Boundary terms in a cluster bound for the Hubbard model on the three-leg ladder at n = 1/2

Spin-½ electrons move on an infinite one-dimensional lattice with sites A, B and C in each cell. Each cell's bonds, with the far end's cell offset in brackets, are of three types:
  α (legs): A–A(1), C–C(1), with t = 1
  β (legs): B–B(1), with t = 1
  γ (rungs): A–B, B–C, with t = 1.5
Coordination numbers are 3 for A and C, and 4 for B.

  H = −Σ_bonds t T_ij + Σ_sites U d_i,

with T_ij = Σ_σ (c†_iσ c_jσ + h.c.), n_i = n_i↑ + n_i↓ and d_i = n_i↑ n_i↓. Here U = 6. There are n = 1/2 electrons per site, or 3/2 per cell, and e is the ground-state energy per site.

Take the cluster A0 A1 B1 A2 B2 A3, with sites numbered 1 to 6 in that order. Sites are named by position, so B1 is site B of cell 1. Which equalities between the means of equivalent operators raise its lower bound on e most, once the weights of H's own terms are optimized?

Bounds are rounded outwards (lower ones down, upper ones up). Gaps and percentages come from the printed numbers.

Averaging a ground state over the lattice's symmetries keeps its energy and gives equivalent terms equal means. The equivalent sites are A ~ C. So if a cluster operator h has the same total coefficient, for each type of term, as one cell of H − μ Σ n_i, then 3e − 1.5μ = ⟨h⟩, which is at least the lowest level λ of h over all sectors of particle number and Sᶻ. Each bound has its own best μ, and a cluster's means refer to a mixture of the lowest states of h with the right density. The cluster has the bonds α 12 24 46, β 35, γ 23 45. Equal weights give
  h = −(2/3)(T_12 + T_24 + T_46) − T_35 − 1.5(T_23 + T_45) + 3(d_1 + d_2 + d_3 + d_4 + d_5 + d_6) − μ[0.5(n_1 + n_2 + n_3 + n_4 + n_5 + n_6)],
and e ≥ −1.6382 at μ ≈ −0.59. The largest sector has 400 states. Some of the means that should agree are (uncertified)
  d_1 0.002, d_2 0.050;
  T_12 0.704, T_24 0.506;
  n_1 0.292, n_2 0.625.
The optimized weights, at μ = −0.97, round to
  h = −1.14(T_12 + T_46)/2 − 0.86 T_24 − T_35 − 3(T_23 + T_45)/2 − 0.12(d_1 + d_6)/2 + 12.12(d_2 + d_4)/2 + 6(d_3 + d_5)/2 + 0.43(n_1 + n_6)/2 + 1.51(n_2 + n_4)/2 + 0.97(n_3 + n_5)/2.
With 0, 1, 2, … electrons the lowest levels are about 0.00, −1.89, −3.205, −3.208, −3.211, −3.03, −2.85, −1.72, −0.25, 3.55, 8.24, 15.52, 23.82. The proved minimum gives e ≥ [−3.2107 − 0.97 × 1.5]/3 ≥ −1.5553. A separate certificate, not shown, has less rounded coefficients, and its own minimum over all particle numbers gives −1.5544.

Upper bounds come from trial states. Uncorrelated sites, filled at random so as to minimize just the on-site terms, have energy 0. A Hartree–Fock state (local spins up to 0.14, a net spin of 0.08 per site) gives e ≤ −1.0856. Matrix-product states of bond dimension 16, 40 and 100 give e ≤ −1.1641, −1.1985 and −1.2123. A gap is the distance from a lower bound to −1.2123, relative to the energy 1.2123 gained over the uncorrelated sites.

If operators F and G are equivalent in the lattice, a multiple of F − G may be added to h, and the best one forces ⟨F⟩ = ⟨G⟩. Below, operators are averaged over the permutations generated by (1 6)(2 4)(3 5). We write S_i for the spin at i, Y_ij = Σ_σ (c†_iσ c_jσ + h.c.)(n_i,−σ − n_j,−σ)², S_ij = ½ c†_i σ c_j + h.c. (σ being the Pauli matrices) and R_kij = c†_k↑ c†_k↓ (c_i↓ c_j↑ + c_j↓ c_i↑) + h.c. For the five types of operator whose means disagree most, among simple ones on up to three orbitals, imposing just the most violated relation gives
  T_25 − T_13, with mean 0.203: e ≥ −1.5402;
  n_1 T_34 − n_2 T_56, with mean 0.114: e ≥ −1.5398;
  n_2 T_34 − n_2 T_13, with mean 0.110: e ≥ −1.5430;
  Y_25 − Y_13, with mean 0.090: e ≥ −1.5443;
  S_1·S_23 − S_2·S_45, with mean 0.071: e ≥ −1.5443.
Each step below makes such trials and keeps the best, reoptimizing all coefficients. An arrow is a translation, and ~ another symmetry.
step | F | G | their sites | ⟨F⟩, ⟨G⟩ before | both after | lower bound | its rise as a share of the starting gap
1 | n_1 T_34 | n_2 T_56 | A0 B1 A2 → A1 B2 A3 | 0.376, 0.262 | 0.324 | −1.5398 | 4.3%
2 | S_3·S_12 | S_3·S_24 | B1 A0 A1 ~ B1 A1 A2 | −0.150, −0.180 | −0.170 | −1.5360 | 1.1%
3 | T_25 | T_13 | A1 B2 → A0 B1 | 0.714, 0.678 | 0.706 | −1.5351 | 0.3%
4 | n_2 n_5 | n_1 n_3 | A1 B2 → A0 B1 | 0.223, 0.207 | 0.218 | −1.5330 | 0.6%
5 | R_123 | R_245 | A0 A1 B1 → A1 A2 B2 | 0.095, 0.080 | 0.083 | −1.5321 | 0.3%
6 | R_234 | R_213 | A1 B1 A2 ~ A1 A0 B1 | 0.120, 0.111 | 0.118 | −1.5314 | 0.2%
7 | S_2·S_46 | S_1·S_24 | A1 A2 A3 → A0 A1 A2 | −0.008, −0.013 | −0.010 | −1.5311 | 0.1%
8 | S_2·S_56 | S_1·S_34 | A1 B2 A3 → A0 B1 A2 | −0.017, −0.021 | −0.019 | −1.5309 | 0.1%
9 | n_3 T_24 | n_3 T_12 | B1 A1 A2 ~ B1 A0 A1 | 0.238, 0.233 | 0.236 | −1.5308 | 0.03%

At step 2 the largest mismatch, 0.050 between T_25 and T_13, would have gained 0.0017, against 0.0038 for the one kept.

Optimizing the weights of H's terms imposes 3 relations and gives −1.5544. Whole families, with P_ij = c†_i↑ c†_i↓ c_j↓ c_j↑ + h.c. and X_ij = Σ_σ (c†_iσ c_jσ + h.c.) n_i,−σ, add to that:
family | more relations | lower bound | share of that gap closed
+ X_ij | 5 | −1.5362 | 5.3%
+ n_k T_ij | 5 | −1.5376 | 4.9%
+ S_k·S_ij | 5 | −1.5385 | 4.6%
+ S_i·S_j | 2 | −1.5399 | 4.2%
+ T_ij | 1 | −1.5402 | 4.2%
+ n_k S_i·S_j | 5 | −1.5413 | 3.8%
+ R_kij | 5 | −1.5433 | 3.2%
+ Y_ij | 2 | −1.5440 | 3.0%
+ d_k T_ij | 5 | −1.5513 | 0.9%
+ P_ij | 2 | −1.5525 | 0.6%
+ n_i d_j | 5 | −1.5529 | 0.4%
+ n_i n_j | 2 | −1.5536 | 0.2%
+ the families on up to two orbitals together | 21 | −1.5307 | 6.9%
+ the families on up to three orbitals together | 52 | −1.5303 | 7.0%
The first eight families' largest mismatches at the optimized weights are X_34 0.186 against X_31 0.128; n_1 T_34 0.376 against n_2 T_56 0.262; S_1·S_23 −0.074 against S_2·S_45 −0.145; S_1·S_3 −0.039 against S_2·S_5 −0.100; T_25 0.764 against T_13 0.561; n_2 S_5·S_6 −0.017 against n_1 S_3·S_4 −0.052; R_324 0.155 against R_312 0.111; Y_25 0.298 against Y_13 0.208.
The families d_k S_i·S_j, n_k n_i n_j and d_i d_j, with eight relations in all, gain next to nothing alone and have no row. The last row took 2 s from a warm start, and the nine chosen relations reach 98% of its gain over their starting point.

The gap 0.3180 of the best bound splits among the terms of H by the difference of their uncertified means:
term | coefficient per site | mean in the bound | in the best trial state | part of the gap
d_i on A and C | 4 | 0.0186 | 0.0172 | −0.006
d_i on B | 2 | 0.0371 | 0.0285 | −0.017
T_ij on α bonds | −2/3 | 0.6552 | 0.6189 | 0.024
T_ij on β bonds | −1/3 | 0.7969 | 0.5421 | 0.085
T_ij on γ bonds | −1 | 0.9764 | 0.7446 | 0.232

Result: −1.5303 ≤ e ≤ −1.2123, a gap of 26%. The lower bound comes from adding the families on up to three orbitals together, by a separate certificate that is not shown. The best mean-field energy found, −1.0856, is too high by 0.1267 to 0.4447.